Stability against breakup of a biexciton with hole masses 10 and 2 and electron masses 2 and 1 in a plane

Four point charges move in a continuous plane, with H = Σ pᵢ²/2mᵢ + Σᵢ<ⱼ qᵢqⱼ/rᵢⱼ and ħ = 1. Particles 1 to 4 have charges +1, +1, −1, −1 and masses 10, 2, 2, 1. E is the bottom of the spectrum, at zero total momentum. Labels such as 13 name groups of particles. Is there a bound state, and by how much?

All bounds are rounded outwards (lower ones down, upper ones up), with T and the required −V rounded up. Percentages come from the printed numbers and, except the first trial function's, are rounded down.

By the HVZ theorem the continuum starts at the lowest breakup into two fragments. A trial energy proves binding only against lower bounds on those. A fragment with no attraction counts as 0, and a pair with attraction −g/r and ν = 1/mᵢ + 1/mⱼ has −2g²/ν. Triples are bounded below by a verified local energy (Barta) or by their pairs. Upper bounds come from Gaussians or from their own breakups. Rounded outwards:
13: g = 1, ν = 0.6, energy [−3.3334, −3.3333]
14: g = 1, ν = 1.1, energy [−1.8182, −1.8181]
23: g = 1, ν = 1, energy −2
24: g = 1, ν = 1.5, energy [−1.3334, −1.3333]
123: [−3.3765, −3.3565], at least 0.69% below its pair 13
124: [−1.9141, −1.8974], at least 4.3% below its pair 14
134: [−3.3463, −3.3352], at least 0.053% below its pair 13
234: [−2.0249, −2.0160], at least 0.80% below its pair 23

The breakups are:
fragments | their charges | energy
13 + 24 | 0, 0 | [−4.6668, −4.6666]
14 + 23 | 0, 0 | [−3.8182, −3.8181]
123 + 4 | +1, −1 | [−3.3765, −3.3565]
134 + 2 | −1, +1 | [−3.3463, −3.3352]
234 + 1 | −1, +1 | [−2.0249, −2.0160]
124 + 3 | +1, −1 | [−1.9141, −1.8974]
12 + 34 | +2, −2 | 0
The lowest is 13 + 24.

A first trial function is exp(−Σ aᵢⱼrᵢⱼ²), with a₁₃ = 4.4, a₁₄ = 0.0087, a₂₃ = 0.011, a₂₄ = 0.69 and the rest zero. Its kinetic energy is Σaν ≈ (4.4 × 0.6 + 0.0087 × 1.1 + 0.011 × 1 + 0.69 × 1.5) ≈ 3.70. Each ⟨1/r⟩ is √(2π/Ω), where Ω is the pair's resistance in a network of conductances aᵢⱼ: Ω₁₂ = 51.11, Ω₁₃ = 0.2270, Ω₁₄ = 51.28, Ω₂₃ = 51.09, Ω₂₄ = 1.439, Ω₃₄ = 51.26. The potential energy is 0.3506 − 5.261 − 0.3500 − 0.3507 − 2.090 + 0.3501 ≈ −7.35. The total, about −3.65, is 22% short of −4.6668.

Sums of such Gaussians, with every aᵢⱼ locally optimized as a random search adds terms, under a growing cap on their widths, give in ball arithmetic the upper bounds U. Margins are relative, and rounded down.
Gaussians | U | margin below −4.6668 | seconds
1 | −3.65 | −21.8% | 0.08
3 | −4.41 | −5.51% | 0.3
8 | −4.63 | −0.789% | 0.8
20 | −4.7711 | 2.23% | 1.5
60 | −4.8256 | 3.40% | 3.3
200 | −4.8319 | 3.53% | 11

U first passes −4.6668 with 20 Gaussians. The system is bound, by at least 0.165. A separate splitting of H into triples gives E ≥ −5.663, so the binding energy is at most 0.997.

In the last trial state (⟨1/r⟩ is rounded so as to raise the energy, and ⟨r⟩ is uncertified):
pairs | qᵢqⱼ | ⟨1/r⟩ | ⟨r⟩ | ⟨r⟩ of the pair alone
12 | +1 | 1.6535 | 0.960 | –
13 | −1 | 5.9719 | 0.354 | 0.300
14 | −1 | 2.1295 | 0.975 | 0.550
23 | −1 | 2.2481 | 0.929 | 0.500
24 | −1 | 2.5567 | 0.760 | 0.750
34 | +1 | 1.5891 | 1.06 | –
Its potential energy is thus V ≤ −9.6636, and its kinetic energy is found to be T ≤ 5.2170/m₁ + 1.3655/m₂ + 4.9674/m₃ + 1.1439/m₄. For other masses the same state, best dilated, gives E ≤ −V²/(4T). That proves binding if it's below each breakup whose fragments don't have opposite charges, since a 1/r tail binds any that do. For example:
change | T | E ≤ | those breakups ≥ | verdict
m₁ × 0.8 | 4.9625 | −4.704 | −4.534 (13 + 24) | bound
m₁ × 1.25 | 4.7278 | −4.938 | −4.782 (13 + 24) | bound
m₂ × 0.8 | 5.0028 | −4.666 | −4.565 (13 + 24) | bound
m₂ × 1.25 | 4.6955 | −4.972 | −4.762 (13 + 24) | bound
m₃ × 0.8 | 5.4530 | −4.281 | −4.092 (13 + 24) | bound
m₃ × 1.25 | 4.3354 | −5.385 | −5.334 (13 + 24) | bound
m₄ × 0.8 | 5.1181 | −4.561 | −4.477 (13 + 24) | bound
m₄ × 1.25 | 4.6033 | −5.071 | −4.872 (13 + 24) | bound
At the original masses it's enough that −V ≥ 9.4975 > √(4 × 4.8321 × 4.6668). The repulsions add up to at most 3.243 and can only raise thresholds, so they could all be 5.1% stronger.